Two-electron density-matrix bounds for HNF⁺, (10e, 8o)

The model geometry is Cs, with these bond lengths in Å: N–F 1.22; N–H 1.07. Angle: H–N–F 106°. H is the Coulomb Hamiltonian of 10 electrons in the 8 natural orbitals of a ¹A′ CASSCF/cc-pVDZ solution, with 3 inner orbitals (3 a′) kept full. This finite model is defined by its integrals in double precision, and its lower bounds say nothing about the continuum.

Orbitals (Cs labels; main atomic weights):
1 (a′): F 2p
2 (a′): on N; N 2s 73%, F 2p 12%
3 (a′): σ(N–H); N 2p 68%, H 1s 27%
4 (a′): σ(N–F); F 2p 60%, N 2p 36%
5 (a″): π(N–F); F 2p 78%, N 2p 21%
6 (a″): π*(N–F); N 2p 75%, F 2p 20%
7 (a′): σ*(N–F); N 2p 47%, F 2p 27%
8 (a′): σ*(N–H); H 1s 59%, N 2p 24%

The determinant Φ with occupations |22222000⟩ lies at −153.9320 hartree. E is H's lowest singlet eigenvalue, in millihartree (mEh) from there, and −E will be called the correlation energy. How closely does each positivity condition bound E, and what does it forbid?

Energy bounds are rounded outwards (lower ones down, upper ones up). The gaps and percentages that follow come from the printed numbers, and are rounded down where marked ≥.

⟨H⟩ is linear in the one- and two-electron density matrices (the moments), so its minimum under conditions that every state obeys is a lower bound, here certified in interval arithmetic. The minimizing moments are called the optimum. With annihilators a, occupations n = a†a and their total N, ⟨B†B⟩ ≥ 0 for any linear combination B of monomials aa (D), a†a† (Q) or a†a (G). For aaa (T1) or a†aa (T2), the three-electron terms cancel in ⟨B†B + BB†⟩ ≥ 0. The moments are spin-invariant, and obey the sum rules ⟨X(N − 10)⟩ = ⟨XS_z⟩ = 0 for X = 1 or a†a. So the 10 electrons form 15 singlet and 30 triplet pairs, and the 6 holes 6 and 9. The 616 distinct moments fill blocks of these sizes.
operators | A′ | A″
D, Q, spin 0 | 24 | 12
D, Q, spin 1 | 16 | 12
G, spin 0 | 40 | 24
G, spin 1 | 40 | 24
T1, spin 1/2 | 94 | 74
T1, spin 3/2 | 26 | 30
T2, spin 1/2 | 288 | 224
T2, spin 3/2 | 120 | 104

H couples Φ by V = 333 mEh to a function with occupations |22211110⟩ that lies Δ = 1996 above it, so those two alone reach about Δ/2 − √(V² + Δ²/4) = −54. Full CI (616 ¹A′ functions) gives a state Ψ with the leading weights |22222000⟩ 0.936, |22211110⟩ 0.017, |22220200⟩ 0.017, |22022002⟩ 0.0089, |22202020⟩ 0.0070, |20222200⟩ 0.0039 and occupations 1.998, 1.988, 1.977, 1.963, 1.942, 0.068, 0.039, 0.025. Ψ proves E ≤ −132.915 and is numerically exact, so a lower bound's gap to that is its own slack. Among cheaper upper bounds, CISD (76 functions) gives −123.6, CISDT (242 functions) gives −128.6 and CISDTQ (471 functions) gives −132.68.

In the ladder, Pauli caps each spin orbital at one electron. An eigenvalue is the least value of a condition's mean square over B with coefficients of norm 1, and the last column has those below −10⁻⁵ of the next two conditions, at each optimum.
conditions | E ≥ | gap | gap over −E | seconds | eigenvalues
D | −10446 | 10313.085 | 7759% | 0.2 | Q −4.0, G −20
D+Pauli | −8107 | 7974.085 | 5999% | 0.3 | Q −1.0, G −8.0
DQ | −639 | 506.085 | 381% | 0.4 | G −0.91, T1 −0.24
DG | −179.6 | 46.685 | 35% | 0.5 | Q −0.094, T1 −0.087
DQG | −147.13 | 14.215 | 11% | 0.5 | T1 −0.0063, T2 −0.0090
DQG+T1 | −141.04 | 8.125 | 6.1% | 1.1 | T2 −0.0041
DQG+T2 | −133.679 | 0.764 | 0.57% | 6.0 | –
DQG+T1+T2 | −133.679 | 0.764 | 0.57% | 6.4 | –

D alone lets orbital 4 [σ(N–F)] hold 3.93 electrons, and Pauli closes 23% of the D gap.

The D+Pauli optimum violates Q, for example on orbital 3 [σ(N–H)]. For B = a†₃↑a†₃↓, B†B = (1−n₃↑)(1−n₃↓) = 1 − n₃↑ − n₃↓ + n₃↑n₃↓ has the mean 0.010 in Ψ, but −0.800 in that optimum. In all, Q closes 94% of the D+Pauli gap. Imposing this inequality alone gives E ≥ −7782, or 4.4% of the gain from Q.

The DQ optimum violates G, for example on orbitals 1 [F 2p], 3 [σ(N–H)] and 8 [σ*(N–H)]. Take B₁ = a†₁↑a₃↓ and B₂ = a†₁↑a₈↓.
rounded mean of | Ψ | DQ
B₁†B₁ = (1−n₁↑)n₃↓ = n₃↓ − n₁↑n₃↓ | 0.001 | 0.022
B₂†B₂ = (1−n₁↑)n₈↓ = n₈↓ − n₁↑n₈↓ | 0.000 | 0.018
B₁†B₂ = (1 − n₁↑)a†₃↓a₈↓ | 0.000 | −0.097
In the last column the cross term's size exceeds the Cauchy–Schwarz limit √(0.022×0.018) = 0.020. For B = B₁ + B₂, ⟨B†B⟩ = 0.022 + 0.018 − 2×0.097 = −0.154, against 0.001 in Ψ. In all, G closes 97% of the DQ gap. Imposing this 2×2 block alone gives E ≥ −637, or 0.4% of the gain from G. All of G on these 3 orbitals gives E ≥ −633, or 1.2% of that gain.

The DG optimum violates Q, for example on orbitals 5 [π(N–F)] and 6 [π*(N–F)]. For B = a†₅↑a†₆↑, B†B = (1−n₅↑)(1−n₆↑) = 1 − n₅↑ − n₆↑ + n₅↑n₆↑ has the mean 0.001 in Ψ, but −0.016 in that optimum. In all, Q closes 70% of the DG gap. Imposing this inequality alone gives E ≥ −177.3, or 7.1% of the gain from Q. All of Q on these 2 orbitals gives E ≥ −175.2, or 14% of that gain.

The DQG optimum violates T1, for example on orbitals 2 [on N], 3 [σ(N–H)], 4 [σ(N–F)], 7 [σ*(N–F)] and 8 [σ*(N–H)]. Take B₁ = a₇↑a₄↑a₂↓ and B₂ = a₈↑a₄↑a₃↓ (braces are anticommutators).
rounded mean of | Ψ | DQG
{B₁†, B₁} = n₂↓n₄↑n₇↑ + (1−n₂↓)(1−n₄↑)(1−n₇↑) = 1 − n₂↓ − n₄↑ − n₇↑ + n₂↓n₄↑ + n₂↓n₇↑ + n₄↑n₇↑ | 0.0015 | 0.0008
{B₂†, B₂} = n₃↓n₄↑n₈↑ + (1−n₃↓)(1−n₄↑)(1−n₈↑) | 0.0024 | 0.0007
{B₁†, B₂} = [n₄↑ + (1−n₄↑)]a†₂↓a†₇↑a₈↑a₃↓ = a†₂↓a†₇↑a₈↑a₃↓ | 0.0004 | 0.0022
In the last column the cross term's size exceeds the Cauchy–Schwarz limit √(0.0008×0.0007) = 0.0007. For B = B₁ − B₂, ⟨B†B + BB†⟩ = 0.0008 + 0.0007 − 2×0.0022 = −0.0029, against 0.0031 in Ψ. In all, T1 closes 43% of the DQG gap. Imposing this 2×2 block alone gives E ≥ −147.01, or 2.0% of the gain from T1. All of T1 on these 5 orbitals gives E ≥ −144.92, or 36% of that gain.

The DQG optimum violates T2, for example on orbitals 2 [on N], 3 [σ(N–H)], 7 [σ*(N–F)] and 8 [σ*(N–H)]. Take B₁ = a†₈↓a₈↑a₂↑ and B₂ = a†₇↓a₈↑a₃↑.
rounded mean of | Ψ | DQG
{B₁†, B₁} = n₂↑n₈↑(1−n₈↓) + (1−n₂↑)(1−n₈↑)n₈↓ = n₈↓ + n₂↑n₈↑ − n₂↑n₈↓ − n₈↑n₈↓ | 0.0020 | 0.0013
{B₂†, B₂} = n₃↑(1−n₇↓)n₈↑ + (1−n₃↑)n₇↓(1−n₈↑) | 0.0017 | −0.0005
{B₁†, B₂} = −[n₈↑ + (1−n₈↑)]a†₂↑a†₇↓a₈↓a₃↑ = −a†₂↑a†₇↓a₈↓a₃↑ | −0.0004 | −0.0022
The last column's −0.0005 for B₂ is already impossible, and the cross term makes it worse. For B = B₁ + B₂, ⟨B†B + BB†⟩ = 0.0013 − 0.0005 − 2×0.0022 = −0.0036, against 0.0029 in Ψ. In all, T2 closes 95% of the DQG gap. Imposing this 2×2 block alone gives E ≥ −146.94, or 1.4% of the gain from T2. All of T2 on these 4 orbitals gives E ≥ −145.56, or 12% of that gain.

The DQG+T1 optimum violates T2, for example on orbitals 4 [σ(N–F)], 5 [π(N–F)] and 7 [σ*(N–F)]. Take B₁ = a†₅↓a₅↑a₄↑ and B₂ = a†₇↓a₇↑a₄↑.
rounded mean of | Ψ | DQG+T1
{B₁†, B₁} = n₄↑n₅↑(1−n₅↓) + (1−n₄↑)(1−n₅↑)n₅↓ = n₅↓ + n₄↑n₅↑ − n₄↑n₅↓ − n₅↑n₅↓ | 0.0076 | 0.0071
{B₂†, B₂} = n₄↑n₇↑(1−n₇↓) + (1−n₄↑)(1−n₇↑)n₇↓ | 0.0013 | 0.0003
{B₁†, B₂} = [n₄↑ + (1−n₄↑)]a†₅↑a†₇↓a₇↑a₅↓ = a†₅↑a†₇↓a₇↑a₅↓ | 0.0017 | 0.0023
In the last column the cross term's size exceeds the Cauchy–Schwarz limit √(0.0071×0.0003) = 0.0015. For B = B₁ − 3B₂, ⟨B†B + BB†⟩ = 0.0071 + 9×0.0003 − 6×0.0023 = −0.0040, against 0.0091 in Ψ. In all, T2 closes 91% of the DQG+T1 gap. Imposing this 2×2 block alone gives E ≥ −141.01, or 0.4% of the gain from T2. All of T2 on these 3 orbitals gives E ≥ −141.00, or 0.5% of that gain.

The optima's moments, here and above, are uncertified. In this selection, n with no arrow counts both spins, and S is an orbital's spin.
rounded mean of | Ψ | DQG+T1+T2 | DQG+T1 | DQG | DQ
n₁ | 1.998 | 1.998 | 1.995 | 1.995 | 1.736
n₂ | 1.988 | 1.988 | 1.984 | 1.980 | 1.883
n₃ | 1.977 | 1.976 | 1.970 | 1.968 | 1.754
n₄ | 1.963 | 1.962 | 1.959 | 1.958 | 1.783
n₅ | 1.942 | 1.942 | 1.937 | 1.934 | 1.743
n₆ | 0.068 | 0.069 | 0.083 | 0.091 | 0.574
n₇ | 0.039 | 0.041 | 0.044 | 0.045 | 0.258
n₈ | 0.025 | 0.025 | 0.028 | 0.029 | 0.269
a†₆↑a†₆↓a₅↓a₅↑ | −0.129 | −0.130 | −0.138 | −0.139 | −0.284
a†₈↑a†₈↓a₃↓a₃↑ | −0.096 | −0.096 | −0.100 | −0.104 | −0.182
a†₇↑a†₇↓a₄↓a₄↑ | −0.085 | −0.087 | −0.093 | −0.094 | −0.284
S₄·S₇ | −0.014 | −0.014 | −0.015 | −0.014 | 0.001
S₅·S₆ | −0.013 | −0.014 | −0.013 | −0.011 | −0.027

So −133.679 ≤ E ≤ −132.915. CISD provably holds at least 123.6/147.13 ≥ 84.0% of the correlation energy by DQG, and 123.6/133.679 ≥ 92.4% by DQG+T1+T2.